Counting the levels of the Haken exciton potential

In the continuum in three dimensions, H = −½∇² + V(r) in atomic units, with V(r) = −(1 + 0.5(e^(−2r) + e^(−4r)))/r. For E = −0.006, −0.01 and −0.024, limit the number N(ℓ) of levels below E with angular momentum ℓ, and the total Σ(2ℓ + 1)N(ℓ).

Limits and their constants are rounded outwards to the digits shown (lower ones down, upper ones up), before being turned into whole counts; bounds on q may have an extra margin. The tables' limits and the percentages come from the printed numbers.

In t = ln r, N(ℓ) counts the levels of −d²/dt² − q below −λ², where λ = ℓ + ½ and q = r²(E − V)/0.5. At E = −0.006, q = r(2 − 0.012r + e^(−2r) + e^(−4r)), which peaks at r ≈ 83 and vanishes at 167. As q ≤ 83.34 ≤ 9.5², only ℓ ≤ 8 can count (Hardy). Each nodal interval needs its own share of ∫q₊^p dt, where q₊ = max(q, 0) (Bargmann for p = 1, otherwise Glaser–Martin–Grosse–Thirring):
∫q₊ dt ≈ 167.42, times 1/2, gives N ≤ 83.71/λ
∫q₊² dt ≈ 9260.6, times 3/16, gives N ≤ 1737/λ³
∫q₊⁴ dt ≈ 4.4092×10⁷, times 945/8192, gives N ≤ 5087000/λ⁷
∫√q₊ dt ≈ 29.340, times 2/π, gives N ≤ 18.68, as V is monotonic (Calogero–Cohn)
Solvable wells in t, with y ∝ r^b, give both limits. Morse's c + A(2y − y²) has ⌈(√A − √(λ² − c))/|b| − ½⌉ levels. A negative count means none. Interval arithmetic proves:
(a) Aimed at ℓ = 0, y = r/83 allows q ≥ 83(2y − y²), so N ≥ ⌈8.610 − λ⌉.
(b) Aimed at ℓ = 6, y = r/83 allows q ≤ 2.4 + 81(2y − y²), so N ≤ ⌈8.500 − √(λ² − 2.4)⌉ for λ² > 2.4.
(c) Aimed at ℓ = 0, y = r/90 allows q ≤ 0.23 + 94(2y − y²), so N ≤ ⌈9.196 − √(λ² − 0.23)⌉.
The table has the three integral limits that depend on λ, which are to be rounded down, and the lettered ones, which are to be rounded up. Then come the range that all the limits prove, Calogero and Cohn's included, and the true N from a validated node count.
ℓ | p=1 | p=2 | p=4 | (a) | (b) | (c) | proved | N
0 | 167.5 | 13900 | 652000000 | 8.11 | none | 9.06 | 9–10 | 9
1 | 55.9 | 515 | 298000 | 7.11 | none | 7.78 | 8 | 8
2 | 33.5 | 112 | 8340 | 6.11 | 6.54 | 6.75 | 7 | 7
3 | 23.92 | 40.6 | 791 | 5.11 | 5.37 | 5.73 | 6 | 6
4 | 18.7 | 19.1 | 137 | 4.11 | 4.28 | 4.73 | 5 | 5
5 | 15.3 | 10.5 | 33.5 | 3.11 | 3.23 | 3.72 | 4 | 4
6 | 12.9 | 6.33 | 10.4 | 2.11 | 2.19 | 2.72 | 3 | 3
7 | 11.2 | 4.12 | 3.82 | 1.11 | 1.17 | 1.72 | 2 | 2
8 | 9.85 | 2.83 | 1.59 | 0.11 | 0.15 | 0.71 | 1 | 1
The total, 285, is bracketed by 9 + 24 + 35 + 42 + 45 + 44 + 39 + 30 + 17 = 285 and 10 + 24 + 35 + 42 + 45 + 44 + 39 + 30 + 17 = 286. For ℓ ≤ 8, Bargmann alone allows 1459, and all the integrals 700. Numerically, as λ rises from ½, N drops at λ ≈ 0.75, 1.64, 2.63, 3.63, 4.63, 5.63, 6.63, 7.63 and 8.63. These have Σλ ≈ 41.80 and Σλ³ ≈ 1727, which are 50% and 99% of their Lieb–Thirring limits, 83.71 and 1737.

At E = −0.01, q = r(2 − 0.02r + e^(−2r) + e^(−4r)), which peaks at r ≈ 50 and vanishes at 100. As q ≤ 50.01 ≤ 7.5², only ℓ ≤ 6 can count. The integrals are about 100.75, 3334.7, 5714300 and 22.876, so N ≤ 50.38/λ, 625.3/λ³, 659200/λ⁷ and 14.57.
(a) Aimed at ℓ = 0, y = r/50 allows q ≥ 50(2y − y²), so N ≥ ⌈6.571 − λ⌉.
(b) Aimed at ℓ = 4, y = r/50 allows q ≤ 0.27 + 50(2y − y²), so N ≤ ⌈6.572 − √(λ² − 0.27)⌉ for λ² > 0.27.
(c) Aimed at ℓ = 0, y = r/54 allows q ≤ 0.24 + 56(2y − y²), so N ≤ ⌈6.984 − √(λ² − 0.24)⌉.
ℓ | p=1 | p=2 | p=4 | (a) | (b) | (c) | proved | N
0 | 100.8 | 5010 | 84400000 | 6.07 | none | 6.89 | 7 | 7
1 | 33.6 | 186 | 38600 | 5.07 | 5.17 | 5.57 | 6 | 6
2 | 20.2 | 40.1 | 1090 | 4.07 | 4.13 | 4.54 | 5 | 5
3 | 14.4 | 14.6 | 103 | 3.07 | 3.12 | 3.52 | 4 | 4
4 | 11.2 | 6.87 | 17.7 | 2.07 | 2.11 | 2.52 | 3 | 3
5 | 9.16 | 3.76 | 4.33 | 1.07 | 1.10 | 1.51 | 2 | 2
6 | 7.76 | 2.28 | 1.35 | 0.07 | 0.10 | 0.51 | 1 | 1
The total is exactly 7 + 18 + 25 + 28 + 27 + 22 + 13 = 140.

At E = −0.024, q = r(2 − 0.048r + e^(−2r) + e^(−4r)), which peaks at r ≈ 21 and vanishes at 41.7. As q ≤ 20.84 ≤ 5.5², only ℓ ≤ 4 can count. The integrals are about 42.417, 580.06, 172245 and 15.002, so N ≤ 21.21/λ, 108.8/λ³, 19870/λ⁷ and 9.56.
(a) Aimed at ℓ = 3, y = r/21 allows q ≥ −1.21 + 22(2y − y²), so N ≥ ⌈4.190 − √(λ² + 1.21)⌉.
(b) Aimed at ℓ = 0, y = r/19 allows q ≥ 19(2y − y²), so N ≥ ⌈3.858 − λ⌉.
(c) Aimed at ℓ = 3, y = r/21 allows q ≤ 0.86 + 20(2y − y²), so N ≤ ⌈3.973 − √(λ² − 0.86)⌉ for λ² > 0.86.
(d) Aimed at ℓ = 0, y = r/23 allows q ≤ 0.23 + 24(2y − y²), so N ≤ ⌈4.399 − √(λ² − 0.23)⌉.
ℓ | p=1 | p=2 | p=4 | (a) | (b) | (c) | (d) | proved | N
0 | 42.5 | 871 | 2550000 | 2.98 | 3.35 | none | 4.26 | 4–5 | 4
1 | 14.2 | 32.3 | 1170 | 2.32 | 2.35 | 2.80 | 2.98 | 3 | 3
2 | 8.49 | 6.97 | 32.6 | 1.45 | 1.35 | 1.66 | 1.95 | 2 | 2
3 | 6.06 | 2.54 | 3.09 | 0.52 | 0.35 | 0.60 | 0.94 | 1 | 1
4 | 4.72 | 1.20 | 0.54 | −0.45 | −0.65 | −0.43 | −0.07 | 0 | 0
The total, 30, is bracketed by 4 + 9 + 10 + 7 = 30 and 5 + 9 + 10 + 7 = 31.